Where Temple's bound loses for ¹Ag, ³B₂u and ³B₃u in He₂H₂⁴⁺ (60° rhombus, R = 0.8 bohr)

Two electrons move in the continuum around fixed nuclei: H(1), He(1), H(2) and He(2) go round a rhombus of side R, whose angle at H(1) is 60°, where R = 0.8. In atomic units Ĥ = h₁ + h₂ + 1/r₁₂, with h = −∇²/2 − 1/r_H(1) − 2/r_He(1) − 1/r_H(2) − 2/r_He(2). Energies omit the nuclear repulsion, 4·2/0.8 + 4/0.8 + 1/1.386 ≈ 15.722. The point group is D2h, with H(1) at (0.69, 0, 0), He(1) at (0, 0.40, 0), H(2) at (−0.69, 0, 0) and He(2) at (0, −0.40, 0). In each of the sectors ¹Ag (totally symmetric), ³B₂u (transforming like y) and ³B₃u (transforming like x), the levels are E₀ ≤ E₁ ≤ …, with each multiplet counted once. How is a trial function's residual spread over kinetic energy, and what does weighting it gain?

Bounds are rounded outwards (lower ones and ρ down, upper ones up), and gaps and percentages come from the printed numbers. Gaps, w and w·m are rounded up, and shares of ‖r‖² down.

Certified lower bounds on the levels of h include −7.494 (1ag), −4.503 (1b₂u), −4.143 (1b₃u), −2.867 (2ag), −2.189 (3ag), −1.974 (2b₂u), −1.848 (2b₃u), −1.151 (3b₃u) and −1.149 (3b₂u). Their sums bound the levels of Ĥ, as the repulsion is positive. Bazley's projection, 1/r₁₂ ≥ (Q r₁₂ Q)⁻¹ with Q spanned by the pairs of 38 orbitals, restores part of it:

sector | some low configurations without repulsion | Bazley's E₀ ≥ | Bazley's E₁ ≥
¹Ag | (1ag)² −14.988, 1ag 2ag −10.361, 1ag 3ag −9.683 | −13.602 | −9.612
³B₂u | 1ag 1b₂u −11.997, 1ag 2b₂u −9.468, 1ag 3b₂u −8.643 | −11.076 | −8.962
³B₃u | 1ag 1b₃u −11.637, 1ag 2b₃u −9.342, 1ag 3b₃u −8.645 | −10.787 | −8.891

For a normalized ψ of K symmetrized correlated Gaussians, λ = ⟨Ĥ⟩ is an upper bound and r = (Ĥ − λ)ψ is the residual. If λ < ρ ≤ E₁, then (Ĥ − E₀)(Ĥ − ρ) ≥ 0, which gives Temple's E₀ ≥ λ − ‖r‖²/(ρ − λ). Even with half its kinetic energy, h is certified to stay above −9.9. So with T the electrons' kinetic energy and any s > 0, Ĥ + c ≥ (T + s)/2 for c = 19.8 + s/2. Dividing the product by Ĥ + c discounts the residual's short wavelengths, and gives the weighted bound E₀ ≥ λ − μ(ρ + c)/(ρ − λ) for a certified μ ≥ 2⟨r|(T + s)⁻¹|r⟩. Both norms are rounded up far enough to cover the rounding of λ.

Both norms come from m(t) = ⟨r|exp(−tT)|r⟩, in which kinetic energies above about 1/t are damped: ‖r‖² = m(0), and μ must be at least 2∫exp(−st)m(t)dt over t > 0. That integrand is convex, so trapezoids overestimate it, and any μ ≥ Σ w·m will do. The weight w is exp(−st) times the lengths of the intervals beside t, with 2/s for the unbounded one. Each sector's first table has m for several bases, and that sum for the largest, all rounded up. Its second compares some smaller bases' gaps with their error, estimated by the height δ of their λ above the best one.

¹Ag has ρ = −9.612, s = 5 and c = 22.3:

t | m, K = 8 | m, K = 32 | m, K = 128 | w | w·m
0 | 4.65 | 1.23 | 0.158 | 5.00×10⁻⁶ | 7.90×10⁻⁷
5×10⁻⁶ | not computed | not computed | 0.0116 | 2.00×10⁻⁵ | 2.32×10⁻⁷
2×10⁻⁵ | not computed | 0.368 | 0.00454 | 9.50×10⁻⁵ | 4.32×10⁻⁷
0.0001 | not computed | 0.143 | 0.00143 | 0.000480 | 6.87×10⁻⁷
0.0005 | 1.19 | 0.0485 | 0.000466 | 0.00190 | 8.86×10⁻⁷
0.002 | 0.605 | 0.0160 | 0.000160 | 0.00941 | 1.51×10⁻⁶
0.01 | 0.211 | 0.00434 | 3.86×10⁻⁵ | 0.0457 | 1.77×10⁻⁶
0.05 | 0.0347 | 0.000612 | 4.89×10⁻⁶ | 0.148 | 7.24×10⁻⁷
0.2 | 0.00346 | 6.65×10⁻⁵ | 4.87×10⁻⁷ | 0.203 | 9.89×10⁻⁸

The sum is at most 7.13×10⁻⁶. With μ = 7.13×10⁻⁶ and λ = −13.5150051 the gap is 7.13×10⁻⁶·12.688/3.9030051 ≤ 0.0000232, against Temple's 0.158/3.9030051 ≤ 0.0405. So E₀ ∈ [−13.5150283, −13.5150051].

K | λ | δ | ‖r‖² | μ | Temple gap/δ | weighted gap/δ
2 | −13.389 | 0.126 | 12.8 | 0.250 | 27 | 6.7
4 | −13.478 | 0.0370 | 8.38 | 0.0781 | 59 | 6.9
8 | −13.5033 | 0.0117 | 4.65 | 0.0259 | 102 | 7.2
16 | −13.5129 | 0.00211 | 2.64 | 0.00497 | 321 | 7.7
32 | −13.51474 | 0.000265 | 1.23 | 0.000675 | 1189 | 8.3

³B₂u has ρ = −8.962, s = 5 and c = 22.3:

t | m, K = 8 | m, K = 32 | m, K = 128 | w | w·m
0 | 6.10 | 1.31 | 0.213 | 5.00×10⁻⁶ | 1.07×10⁻⁶
5×10⁻⁶ | not computed | not computed | 0.0176 | 2.00×10⁻⁵ | 3.52×10⁻⁷
2×10⁻⁵ | not computed | not computed | 0.00643 | 9.50×10⁻⁵ | 6.11×10⁻⁷
0.0001 | not computed | 0.178 | 0.00211 | 0.000480 | 1.02×10⁻⁶
0.0005 | 2.07 | 0.0595 | 0.000715 | 0.00190 | 1.36×10⁻⁶
0.002 | 0.779 | 0.0213 | 0.000269 | 0.00941 | 2.54×10⁻⁶
0.01 | 0.204 | 0.00545 | 7.09×10⁻⁵ | 0.0457 | 3.25×10⁻⁶
0.05 | 0.0373 | 0.000872 | 1.13×10⁻⁵ | 0.148 | 1.68×10⁻⁶
0.2 | 0.00488 | 9.19×10⁻⁵ | 1.34×10⁻⁶ | 0.203 | 2.73×10⁻⁷

The sum is at most 1.22×10⁻⁵. With μ = 1.22×10⁻⁵ and λ = −11.0565209 the gap is 1.22×10⁻⁵·13.338/2.0945209 ≤ 0.0000777, against Temple's 0.213/2.0945209 ≤ 0.102. So E₀ ∈ [−11.0565986, −11.0565209].

K | λ | δ | ‖r‖² | μ | Temple gap/δ | weighted gap/δ
2 | −10.912 | 0.145 | 13.1 | 0.265 | 46 | 13
4 | −10.995 | 0.0615 | 9.07 | 0.114 | 73 | 12
8 | −11.042 | 0.0145 | 6.10 | 0.0303 | 202 | 13
16 | −11.0536 | 0.00292 | 3.01 | 0.00674 | 493 | 15
32 | −11.05616 | 0.000361 | 1.31 | 0.000930 | 1733 | 16

³B₃u has ρ = −8.891, s = 5 and c = 22.3:

t | m, K = 8 | m, K = 32 | m, K = 128 | w | w·m
0 | 3.35 | 0.907 | 0.129 | 5.00×10⁻⁶ | 6.45×10⁻⁷
5×10⁻⁶ | not computed | not computed | 0.0118 | 2.00×10⁻⁵ | 2.36×10⁻⁷
2×10⁻⁵ | not computed | not computed | 0.00535 | 9.50×10⁻⁵ | 5.09×10⁻⁷
0.0001 | not computed | 0.141 | 0.00199 | 0.000480 | 9.56×10⁻⁷
0.0005 | 1.11 | 0.0479 | 0.000623 | 0.00190 | 1.19×10⁻⁶
0.002 | 0.501 | 0.0209 | 0.000246 | 0.00941 | 2.32×10⁻⁶
0.01 | 0.178 | 0.00653 | 7.15×10⁻⁵ | 0.0457 | 3.27×10⁻⁶
0.05 | 0.0407 | 0.00104 | 9.74×10⁻⁶ | 0.148 | 1.45×10⁻⁶
0.2 | 0.00457 | 0.000117 | 8.57×10⁻⁷ | 0.203 | 1.74×10⁻⁷

The sum is at most 1.08×10⁻⁵. With μ = 1.08×10⁻⁵ and λ = −10.7505184 the gap is 1.08×10⁻⁵·13.409/1.8595184 ≤ 0.0000779, against Temple's 0.129/1.8595184 ≤ 0.0694. So E₀ ∈ [−10.7505963, −10.7505184].

K | λ | δ | ‖r‖² | μ | Temple gap/δ | weighted gap/δ
2 | −10.583 | 0.168 | 8.44 | 0.259 | 30 | 12
4 | −10.710 | 0.0405 | 5.93 | 0.0810 | 80 | 15
8 | −10.738 | 0.0125 | 3.35 | 0.0237 | 145 | 14
16 | −10.7480 | 0.00252 | 1.72 | 0.00581 | 368 | 17
32 | −10.75014 | 0.000378 | 0.907 | 0.000923 | 1291 | 18

At most 2.72 m(t) of ‖r‖² can lie at kinetic energies T < 1/t, so the rest lies higher. That share is shown for the largest basis, using a lower bound on its ‖r‖². The table also gives the factors by which the error and the two norms fall as K grows, and the enclosure's width relative to the ionization energy (the ion's ground energy, from a separate trial function, less this level's upper bound: −7.493 + 13.515 = 6.022 for ¹Ag, −7.493 + 11.056 = 3.563 for ³B₂u, −7.493 + 10.750 = 3.257 for ³B₃u).

sector | share of ‖r‖² | K | δ falls by | μ by | ‖r‖² by | width | seconds for the largest basis
¹Ag | 1 − 2.72·0.0116/0.157 ≥ 79% at T > 200000 | 8 → 32 | 44 | 38 | 3.8 | 0.00039% | 43
³B₂u | 1 − 2.72·0.0176/0.211 ≥ 77% at T > 200000 | 8 → 32 | 40 | 33 | 4.7 | 0.0022% | 47
³B₃u | 1 − 2.72·0.0118/0.128 ≥ 74% at T > 200000 | 8 → 32 | 33 | 26 | 3.7 | 0.0024% | 48